Closed-form bounds for an 11-site piece of the square lattice in the Hubbard model

The sites, with one orbital each, lie on a square grid:

 1   2
 3   4   5   6
     7       8
     9  10  11

The 12 nearest-neighbour bonds are 1–2, 3–4–5–6, 9–10–11, 1–3, 2–4, 4–7, 6–8, 7–9 and 8–11. The Hamiltonian is H = −t Σ hᵢⱼ + U Σ nᵢ↑nᵢ↓, where hᵢⱼ = Σσ (c†ᵢσ cⱼσ + h.c.) hops along a bond. Here t = 1 and U = 3, so energies are in units of t.

We bracket E₀, the lowest energy of this finite lattice model with 11 electrons, from the bond graph and its spectrum. Working figures are rounded, while bounds come from interval arithmetic.

Bounds are rounded outwards (lower ones down, upper ones up), and working figures to the nearest. Gaps and percentages come from the printed bounds.

The graph is bipartite, with the six sites 2, 3, 5, 7, 8 and 10 on one sublattice and five on the other, so by Lieb's theorem the ground state has spin 1/2. Its adjacency matrix A has three zero eigenvalues, and the others are ±x, where y = x² solves y⁴ − 12y³ + 48y² − 76y + 40 = 0. So x = 2.3894, 1.7872, 1.4142 and 1.0473. Dropping the repulsion gives E₀ ≥ −2Σx ≥ −13.277.

Langer and Mattis's bound splits H − 8.25 by spin, into two copies of Tσ + 0.75Σsᵢ(nᵢσ − ½), where Tσ is one spin's hopping and sᵢ = 2nᵢ,−σ − 1 = ±1 is conserved. With s the diagonal matrix of those signs, each is at least −½tr√(A² + 0.5625 − 0.75(As + sA)). Changing sign on one sublattice reverses only the last term, so by concavity it can be dropped:
E₀ ≥ 8.25 − tr√(A² + 0.5625) ≈ 8.25 − 2(2.5043 + 1.9382 + 1.6008 + 1.2882) − 3×0.75 = −8.6630, and the certified bound is E₀ ≥ −8.663.

Counting closed walks avoids the eigenvalues. From tr A² = 24, Jensen's inequality gives E₀ ≥ 8.25 − 11√(24/11 + 0.5625) ≥ −9.973. The graph has 12 bonds, 16 two-bond paths, 20 three-bond paths, four three-armed stars, one 4-cycle and two tailed 4-cycles, so tr A⁴ = 2×12 + 4×16 + 8×1 = 96 and tr A⁶ = 2×12 + 12×16 + 6×20 + 12×4 + 48×1 + 12×2 = 456. The Gauss rule with these moments of y = x² has nodes at the roots of 20y² − 113y + 72, 0.732 and 4.918, with weights 7.190 and 3.810. It can only overestimate √(y + 0.5625), whose fourth derivative is negative, so E₀ ≥ −8.850, which recovers 86% of the 1.310 that Jensen lost.

For upper bounds, let the two spins fill the negative levels of −A with opposite staggered potentials ±Δ. At Δ = 1, with ω = √(x² + Δ²), each eigenvalue ±x contributes −x²/ω to the hopping energy and Δ/ω to the total staggered moment.

x | eigenvalues | ω | x²/ω | Δ/ω
2.3894 | 2 | 2.590 | 2.204 | 0.386
1.7872 | 2 | 2.048 | 1.560 | 0.488
1.4142 | 2 | 1.732 | 1.155 | 0.577
1.0473 | 2 | 1.448 | 0.757 | 0.691
0.0000 | 3 | 1.000 | 0.000 | 1.000

The hopping energy is −11.352, and the moment per site is m = 0.6622. Each site's double occupancy is (1 − mᵢ²)/4, and uneven moments only lower the total, so this spin-density wave's repulsion is at most 8.25(1 − m²) ≈ 4.632, and E₀ ≤ −6.719. A self-consistent unrestricted determinant reaches −6.746, with |n↑ − n↓| = 0.75 (2, 3), 0.69 (1), 0.66 (5, 7), 0.64 (8, 10), 0.63 (6, 9, 11) and 0.51 (4) on the sites in brackets.

A product of singlets puts the two-electron ground state on 1–3, 4–7, 5–6, 8–11 and 9–10 (1.5 − √6.25 = −1.0000 each), and leaves one electron on site 2. The other seven bonds average to zero, so E₀ ≤ −5.000.

With the unrestricted determinant, −8.663 ≤ E₀ ≤ −6.746, a gap of 28% of that state's binding energy from separate sites. Redoing the closed-form constructions at other U gives:

U | E₀ ≥ | ≤ spin-density wave | ≤ product of singlets | gap to the best of these
0.5 | −12.318 | −12.016 | −8.827 | 2.5%
1 | −11.440 | −10.794 | −7.807 | 6.0%
2 | −9.915 | −8.539 | −6.180 | 16%
4 | −7.637 | −5.407 | −4.142 | 41%
8 | −5.011 | −2.917 | −2.360 | 72%
16 | −2.836 | −1.489 | −1.231 | 90%